Certifying the spin gap of 1,4-dihydro-1,4-azaborine in the Pariser–Parr–Pople model

The molecule is C₄H₆BN, with the SMILES B1C=CNC=C1. Its six heavy atoms, numbered in that order, have one π orbital each, and the six bonds are 1–2–3–4–5–6 and 1–6. The Hamiltonian is H = −t Σ hᵢⱼ + Σ εᵢnᵢ + U Σ nᵢ↑nᵢ↓ + Σ Vᵢⱼ(nᵢ − zᵢ)(nⱼ − zⱼ), where hᵢⱼ = Σσ (c†ᵢσ cⱼσ + h.c.) hops along a bond. Here t = 2.4 eV and U = 11.13 eV. The site energy εᵢ is 9 eV on boron 1, −10 eV on nitrogen 4, and 0 elsewhere. The core charge zᵢ is 0 on atom 1, 2 on atom 4, and 1 elsewhere. The geometry is idealized as flat, with bonds of 1.4 Å and regular rings. The last sum has each pair of atoms once. At r Å apart, Vᵢⱼ is the Mataga–Nishimoto form U/(1 + Ur/14.4) rounded to 0.01 eV, which at the shortest distances gives 5.35 eV at 1.40 Å, 3.87 eV at 2.425 Å and 3.52 eV at 2.80 Å.

For six π electrons in this finite lattice model, E(S) is the lowest energy with total spin S. Which spin lies lowest, and by how much?

Bounds are rounded outwards (lower ones down, upper ones up, after a tiny safety margin that can shift even round values). Gaps and percentages come from the rounded numbers.

The Hückel levels are −11.0925, −2.4532, −2.4000, 2.3459, 2.4000 and 10.1998 eV, so six free electrons close a shell below a gap of 4.7459 eV. Atom by atom, the frontier orbitals are (0, 0.50, 0.50, 0, −0.50, −0.50) at −2.4000 eV and (0.24, 0.34, −0.58, 0.22, −0.58, 0.34) at 2.3459 eV.

S | multiplets | free electrons | E(S) ≤ (numerical eigenvector)
0 | 175 | −31.89 | −19.265
1 | 189 | −27.15 | −15.984
2 | 35 | −22.29 | −13.280
3 | 1 | −1.00 | −4.519

The trial states suggest Δ = E(1) − E(0) ≈ 3.281 eV, but a positive lower bound on Δ needs a lower bound on E(1) above −19.265 eV. We minimize ⟨H⟩ over moments for which ⟨A†B⟩ is a positive semidefinite matrix, and verify the dual solution in interval arithmetic. The sector enters as ⟨A†Z⟩ = 0 for Z = Σnᵢ − 6 and the total Sᶻ − S and S⁺, which annihilate a multiplet's top state. Moments are averaged over the symmetry (2↔6, 3↔5). Rung 0 draws A and B from 1, cᵢσ, nᵢ, nᵢ↑nᵢ↓, cᵢ↑cᵢ↓ and the spins Sᵢ, and each later rung adds a family, all together with adjoints, spin-rotated images and i ↔ j.

rung | added | moments | seconds | E(0) ≥ | E(1) ≥ | Δ ≥ | Δ ≤
0 | – | 69 and 123 | 0.2 | −24.731 | −20.095 | −0.830 | 8.747
1 | nᵢ↓cᵢ↑ on the 6 atoms | 94 and 173 | 0.3 | −21.043 | −18.398 | 0.867 | 5.059
2 | c†c and cc on all 15 pairs (the D, Q and G conditions) | 270 and 623 | 2.8 | −19.407 | −16.148 | 3.117 | 3.423
3 | Sᶻᵢcⱼ↑ + S⁻ᵢcⱼ↓ on the 6 bonds | 323 and 729 | 3.3 | −19.405 | −16.148 | 3.117 | 3.421
4 | nᵢcⱼ↑ on the 6 bonds | 418 and 925 | 4.6 | −19.395 | −16.138 | 3.127 | 3.411
5 | c†ⱼ↓cᵢ↑cᵢ↓ on the 6 bonds | 549 and 1187 | 6.3 | −19.365 | −16.116 | 3.149 | 3.381
6 | Sᶻᵢcₖ↑ + S⁻ᵢcₖ↓ on the 6 pairs i, k two bonds apart | 691 and 1513 | 11 | −19.336 | −16.107 | 3.158 | 3.352

Rung 1 is the first to prove Δ > 0, and the last bracket is 5.9% as wide as the expected gap. For the other spins, rung 0 without the condition on S⁺ gives E(S) ≥ −15.172 eV for all S ≥ 2. So the ground state is a singlet, and these bounds put every other spin at least 3.158 eV higher. Here the sectors are small enough for verified Cholesky factorizations of H − E. With the numerical eigenvectors they give −19.2659 ≤ E(0) ≤ −19.2658 eV and −15.9849 ≤ E(1) ≤ −15.9848 eV, so 3.2809 ≤ Δ ≤ 3.2811 eV. The differences of each rung's two lower bounds, 2.645, 3.259, 3.257, 3.257, 3.249 and 3.229 eV from rung 1 on, are only estimates. At rung 6, a rotation-invariant mixture with only ⟨S²⟩ ≥ 2 has 691 moments and gives E(1) ≥ −17.609 eV, a loss of 1.502 eV. Keeping Sᶻ = 1 but dropping the condition on S⁺ gives −16.108 eV, a loss of 0.001 eV.

Some uncertified moments at rung 6, beside the symmetry-averaged trial states', are:

moment | S = 0, optimum | S = 0, trial | S = 1, optimum | S = 1, trial
⟨Sᶻ₁⟩ | 0.000 | 0.000 | 0.098 | 0.130
⟨Sᶻ₂⟩ | 0.000 | 0.000 | 0.181 | 0.189
⟨Sᶻ₃⟩ | 0.000 | 0.000 | 0.223 | 0.190
⟨Sᶻ₄⟩ | 0.000 | 0.000 | 0.095 | 0.110
⟨h₁₂⟩ | 1.014 | 1.012 | 0.811 | 0.703
⟨h₂₃⟩ | 1.416 | 1.431 | 0.878 | 0.999
⟨h₃₄⟩ | 0.976 | 0.973 | 0.702 | 0.689
electrons per orbital at −2.4532 | 1.782 | 1.792 | 1.451 | 1.338
electrons per orbital at −2.4000 | 1.877 | 1.885 | 1.418 | 1.583
electrons per orbital at 2.3459 | 0.207 | 0.196 | 0.664 | 0.639
electrons per orbital at 2.4000 | 0.119 | 0.111 | 0.434 | 0.416